Two-sided bounds on the three lowest D levels of charges −2, −1, +3 with masses 1, 3, ∞

Particles 1, 2 and 3 have charges −2, −1, +3 and masses 1, 3, ∞, and move in continuous space. With ħ = 1,
H = p₁²/2 + p₂²/6 − 6/r₁ − 3/r₂ + 2/r₁₂,
where r₁ and r₂ are measured from particle 3.
The D sector has L = 2 and even parity. Its continuum starts at E∞ = −18, the 1s energy of the pair (1, 3). Enclose its lowest levels E₁ ≤ E₂ ≤ E₃, relative to the binding energies Bₖ = E∞ − Eₖ.

Bounds and the final ranges are rounded outwards (lower ends down, upper ends up). Gaps, shortfalls and percentages in the text come from the printed numbers, unless stated otherwise.

Dropping the repulsion. Removing the positive term 2/r₁₂ lowers every level and leaves the hydrogenic energies −18/n₁² − 13.5/n₂², of which those with both particles above 1s lie in the continuum. So E₁ ≥ −19.50000 (1s3d), E₂ ≥ −18.84375 (1s4d), E₃ ≥ −18.54000 (1s5d) and E₄ ≥ −18.37500 (1s6d). Particle 1's orbital is named first. The radial functions begin 1s ∝ exp(−6r₁), 3d ∝ r₂² exp(−3r₂), 4d ∝ r₂²(1 − 0.75r₂) exp(−2.25r₂), 5d ∝ r₂²(1 − 1.2r₂ + 0.309r₂²) exp(−1.8r₂) and 6d ∝ r₂²(1 − 1.5r₂ + (9/14)r₂² − 0.0804r₂³) exp(−1.5r₂).

Bazley's projection. Part of the repulsion can be put back: summed over the lowest j of these states, Cauchy–Schwarz gives 1/r₁₂ ≥ Σ |m⟩(D⁻¹)ₘₙ⟨n| with Dₘₙ = ⟨m|r₁₂|n⟩. For 1s3d, 1s4d, 1s5d and 1s6d,
D ≈ [1.19, −0.369, −0.144, −0.0838; −0.369, 2.35, −0.681, −0.267; −0.144, −0.681, 3.84, −1.05; −0.0838, −0.267, −1.05, 5.67],
2D⁻¹ ≈ [1.81, 0.334, 0.146, 0.0695; 0.334, 0.974, 0.210, 0.0897; 0.146, 0.210, 0.597, 0.123; 0.0695, 0.0897, 0.123, 0.381],
whose diagonal keeps 91%, 87%, 83% and 76% of their mean repulsions 1.99, 1.12, 0.718 and 0.499. Adding such a matrix, unrounded, to the j energies and diagonalizing gives the bounds below, for some of the j tried. States left out keep their energies, and are named in brackets where they set a bound.
j | up to | E₁ ≥ | E₂ ≥ | E₃ ≥ | E₄ ≥
1 | 1s3d | −18.84375 (1s4d) | −18.54000 (1s5d) | −18.37500 (1s6d) | −18.27552 (1s7d)
2 | 1s4d | −18.54000 (1s5d) | −18.37500 (1s6d) | −18.27552 (1s7d) | −18.21094 (1s8d)
3 | 1s5d | −18.37500 (1s6d) | −18.27552 (1s7d) | −18.21094 (1s8d) | −18.16930
4 | 1s6d | −18.27552 (1s7d) | −18.21094 (1s8d) | −18.17057 | −18.16667 (1s9d)
5 | 1s7d | −18.21094 (1s8d) | −18.17057 | −18.16667 (1s9d) | −18.13500 (1s10d)
11 | 1s13d | −18.17057 | −18.09539 | −18.06888 (1s14d) | −18.06084
12 | 1s14d | −18.17057 | −18.09539 | −18.06084 | −18.06000 (1s15d)
13 | 1s15d | −18.17057 | −18.09539 | −18.06084 | −18.05274 (1s16d)
14 | 1s16d | −18.17057 | −18.09539 | −18.06084 | −18.04672 (1s17d)
15 | 1s17d | −18.17057 | −18.09539 | −18.06084 | −18.04215

Temple and Lehmann. Take the bound on E₄, rounded down, as ρ = −18.0422. No level lies between E₃ and ρ, so (H − E₃)(H + 18.0422) ≥ 0. Any ψ with ⟨H⟩ < −18.0422 and variance σ² then gives E₃ ≥ ⟨H⟩ − σ²/(−18.0422 − ⟨H⟩). Temple's bound uses the third Rayleigh–Ritz function, and Lehmann's the function that maximizes the right-hand side, among
ψ = [w₂²P(Ω) + w₁w₂P(Ω − 2) + w₁²P(Ω − 4)] exp(−6r₁ − 0.46r₂) + [w₁²P(Ω − 1) + w₁w₂P(Ω − 2)] exp(−0.62r₁ − 9r₂) + [w₂²P(Ω − 2) + w₁w₂P(Ω − 3)] exp(−6r₁ − 6r₂),
where wⱼ = xⱼ + iyⱼ, and each P(n) is any polynomial of degree n in r₁, r₂, r₁₂ (absent for n < 0). For φ = w₂² exp(−6r₁ − 0.46r₂), with θᵢ the angle at particle i,
Hφ/φ ≈ −18.035 − 2.54/r₂ + 2/r₁₂,
[H, r₁₂]φ/φ ≈ −2/r₁₂ + 6 cos θ₁ + 0.153 cos θ₂ + (2/3)w₁/(w₂r₁₂),
so a factor 1 + 1.5r₁₂ cancels φ's pole at r₁₂ = 0. The table gives the Ritz upper bound, that function's variance, the two lower bounds, and the gap from Lehmann to Ritz.
Ω | terms | Ritz | σ² | Temple | Lehmann | gap/B₃ | seconds
1 | 5 | −14.134 | 0.0395 | – | – | – | 0.01
2 | 17 | −18.0542 | 3.68e-4 | −18.085 | −18.067 | 0.21 | 0.05
3 | 43 | −18.0584 | 6.36e-4 | −18.098 | −18.0614 | 0.050 | 0.1
4 | 90 | −18.0597 | 5.32e-4 | −18.091 | −18.0612 | 0.025 | 0.4
5 | 165 | −18.06004 | 2.28e-4 | −18.073 | −18.06089 | 0.014 | 1
6 | 275 | −18.06007 | 7.13e-5 | −18.0641 | −18.06070 | 0.010 | 4
Up to Ω = 1 the Ritz value exceeds −18.0422, so no lower bound is given. Interval arithmetic certifies −18.06070 ≤ E₃ ≤ −18.06007, and the upper bound gives the scale B₃ ≈ 0.06007.

A certificate of 10 terms:
ψ = (1 − 1.49r₂ − 0.0103r₁₂ + 0.396r₂² + 0.00295r₂r₁₂ − 0.026r₂³ + 0.000118r₁r₂² − 0.000184r₂²r₁₂ − 0.000118r₁r₂r₁₂) w₂² exp(−6r₁ − 0.46r₂) + (−9.58r₂) w₂² exp(−6r₁ − 6r₂)
has ⟨H⟩ ≈ −18.04925 and σ² ≈ 8.53e-5. Subtracting 8.53e-5/0.00705 gives E₃ ≥ −18.0614, which is 0.022 B₃ short of the upper bound. Refitting without each term in turn, with unrounded coefficients, multiplies the shortfall by 1.1, 1.5, 1.1, 2.6, 1.1, 4.8, 1.0, 1.2, 1.0, 1.0. With so few terms the bound is still weaker than Bazley's −18.06084.

Lehmann's bound on E₃ at Ω = 4, with other proved values of ρ, each rounded down, and its shortfall from the upper bound −18.06007:
level that ρ bounds, and how | ρ | E₃ ≥ | shortfall/B₃
E₄, Bazley, j = 12 | −18.06 | −18.094 | 0.56
E₄, as above | −18.0422 | −18.0612 | 0.019

Level 2. The lower bound on E₃ now serves as ρ = −18.0607, with
ψ = [w₂²P(Ω) + w₁w₂P(Ω − 2) + w₁²P(Ω − 4)] exp(−6r₁ − 0.58r₂) + [w₁²P(Ω − 1) + w₁w₂P(Ω − 2)] exp(−0.77r₁ − 9r₂) + [w₂²P(Ω − 2) + w₁w₂P(Ω − 3)] exp(−4.6r₁ − 4.6r₂). Its first term has Hφ/φ ≈ −18.056 − 2.42/r₂ + 2/r₁₂.
Ω | terms | Ritz | σ² | Temple | Lehmann | gap/B₂ | seconds
1 | 5 | −18.086 | 8.47e-4 | −18.120 | −18.109 | 0.24 | 0.01
2 | 17 | −18.0924 | 0.00191 | −18.153 | −18.0961 | 0.039 | 0.05
3 | 43 | −18.0937 | 8.25e-4 | −18.119 | −18.0953 | 0.017 | 0.2
4 | 90 | −18.09388 | 2.62e-4 | −18.1018 | −18.09485 | 0.010 | 0.4
5 | 165 | −18.09389 | 4.72e-5 | −18.0954 | −18.09444 | 0.0059 | 1
6 | 275 | −18.09390 | 9.65e-6 | −18.09420 | −18.09407 | 0.0018 | 4
At Ω = 2, by the unrounded values, Lehmann gives up about 0.017 in ⟨H⟩ to cut σ² from 0.00191 to 3.03e-4. So −18.09407 ≤ E₂ ≤ −18.09390, and the upper bound gives the scale B₂ ≈ 0.09390.

A certificate of 9 terms:
ψ = (r₂ + 0.014r₁₂ − 0.13r₂² − 0.043r₁r₂ + 0.043r₁r₁₂ − 0.0012r₁₂² − 0.012r₂³ + 0.0075r₁r₂² − 0.0075r₁r₂r₁₂) w₂² exp(−6r₁ − 0.58r₂)
has ⟨H⟩ ≈ −18.07358 and σ² ≈ 2.835e-4. Subtracting 2.835e-4/0.01288 gives E₂ ≥ −18.0956, which is 0.018 B₂ short of the upper bound. Refitted without each term in turn, the shortfall grows by factors of 2.7, 1.2, 1.3, 1.2, 1.2, 1.2, 1.4, 1.2, 1.2. With so few terms the bound is still weaker than Bazley's −18.09539.

Where the slack in E₂ is. By quadrature, each range of the larger distance holds these shares of the Ritz function's probability and variance:
max(r₁, r₂) | probability at Ω = 4 | σ² at Ω = 2 | σ² at Ω = 4
below 0.08 | < 0.1% | < 0.1% | < 0.1%
0.08 to 0.8 | 0.1% | 34.1% | 27.9%
0.8 to 7 | 46.5% | 60.1% | 56.4%
7 to 20 | 53.4% | 5.7% | 13.2%
above 20 | < 0.1% | 0.1% | 2.5%

Level 1. The lower bound on E₂, rounded down, now serves as ρ = −18.0941, with
ψ = [w₂²P(Ω) + w₁w₂P(Ω − 2) + w₁²P(Ω − 4)] exp(−6r₁ − 1.7r₂) + [w₁²P(Ω − 1) + w₁w₂P(Ω − 2)] exp(−2.3r₁ − 9r₂) + [w₂²P(Ω − 2) + w₁w₂P(Ω − 3)] exp(−4.6r₁ − 4.6r₂). Its first term has Hφ/φ ≈ −18.482 − 1.3/r₂ + 2/r₁₂.
Ω | terms | Ritz | σ² | Temple | Lehmann | gap/B₁ | seconds
0 | 1 | −18.08 | 0.0802 | – | – | – | 0.01
1 | 5 | −18.15 | 0.0103 | −18.34 | −18.31 | 0.96 | 0.02
2 | 17 | −18.164 | 0.00976 | −18.31 | −18.187 | 0.14 | 0.06
3 | 43 | −18.1665 | 0.00366 | −18.218 | −18.1688 | 0.014 | 0.2
4 | 90 | −18.16693 | 6.79e-4 | −18.1763 | −18.16717 | 0.0014 | 0.5
5 | 165 | −18.166980 | 7.99e-5 | −18.1681 | −18.167013 | 2.0e-4 | 1
6 | 275 | −18.1669841 | 7.285e-6 | −18.167085 | −18.1669899 | 3.5e-5 | 5
Up to Ω = 0 the Ritz value exceeds −18.0941, so no lower bound is given. At Ω = 2, by the unrounded values, Lehmann gives up about 0.0016 in ⟨H⟩ to cut σ² from 0.00976 to 0.00164. So −18.1669899 ≤ E₁ ≤ −18.1669841, and the upper bound gives the scale B₁ ≈ 0.1670.

A certificate of 8 terms:
ψ = (r₂ + 0.025r₁₂ − 0.39r₂² − 0.082r₁r₂ + 0.081r₁r₁₂ + 0.16r₂³) w₂² exp(−6r₁ − 1.7r₂) + (−0.31r₁ + 0.32r₁₂) w₂² exp(−4.6r₁ − 4.6r₂)
has ⟨H⟩ ≈ −18.1657 and σ² ≈ 8.68e-4. Subtracting 8.68e-4/0.0716 gives E₁ ≥ −18.178, which is 0.066 B₁ short of the upper bound. Refitted without each term in turn, the shortfall grows by factors of 4.5, 1.7, 1.8, 1.9, 1.9, 3.7, 1.3, 1.4. With so few terms the bound is still weaker than Bazley's −18.17057.

What mattered for E₁. With the space at Ω = 4 restricted in one way at a time, the unrounded bounds lie this far from the unrounded Ritz value at Ω = 6, in units of B₁:
restriction | terms | Ritz above | Lehmann below
full space | 90 | 2.7e-4 | 0.0011
without exp(−2.3r₁ − 9r₂) | 60 | 2.8e-4 | 0.0012
without exp(−4.6r₁ − 4.6r₂) | 76 | 6.6e-4 | 0.015
no r₁₂ in P | 47 | 0.0013 | 0.14
even powers of r₁₂ in P | 60 | 3.7e-4 | 0.043
P linear in r₁₂ | 73 | 2.9e-4 | 0.0076
P quadratic in r₁₂ | 85 | 2.7e-4 | 0.0012
only the factor w₂² | 45 | 2.9e-4 | 0.0035
exact cusps for each factor and exponential | 59 | 8.4e-4 | 0.019

Bazley's slack. At j = 15, with an eigenvector of about 0.752 1s4d − 0.513 1s5d − 0.393 1s3d + 0.13 1s6d + …, the bound E₁ ≥ −18.17057 falls short of the best upper bound by 0.021 B₁. By the unrounded bounds, adding the single state 2p2p recovers 2.5% of the shortfall, 2s3d 1.1%, 2p3p 13%, 3p2p 0.24%, 3d2s 0.0018% and 3s3d 0.096%. These gains needn't add, and these states together recover 16%.

What follows. Far out, particle 2 feels −1/r and has reduced mass 3, so B = 1.5/ν² defines an effective quantum number ν. The last 3 columns show how far each lower bound falls short of the best upper one, divided by that level's scale.
k | Bₖ | ν | no repulsion | Bazley | Lehmann
1 | 0.1669841 to 0.1669899 | 2.9970 to 2.9972 | 8.0 | 0.021 | 3.5e-5
2 | 0.09390 to 0.09407 | 3.993 to 3.997 | 8.0 | 0.016 | 0.0018
3 | 0.06007 to 0.06070 | 4.97 to 5.00 | 8.0 | 0.013 | 0.010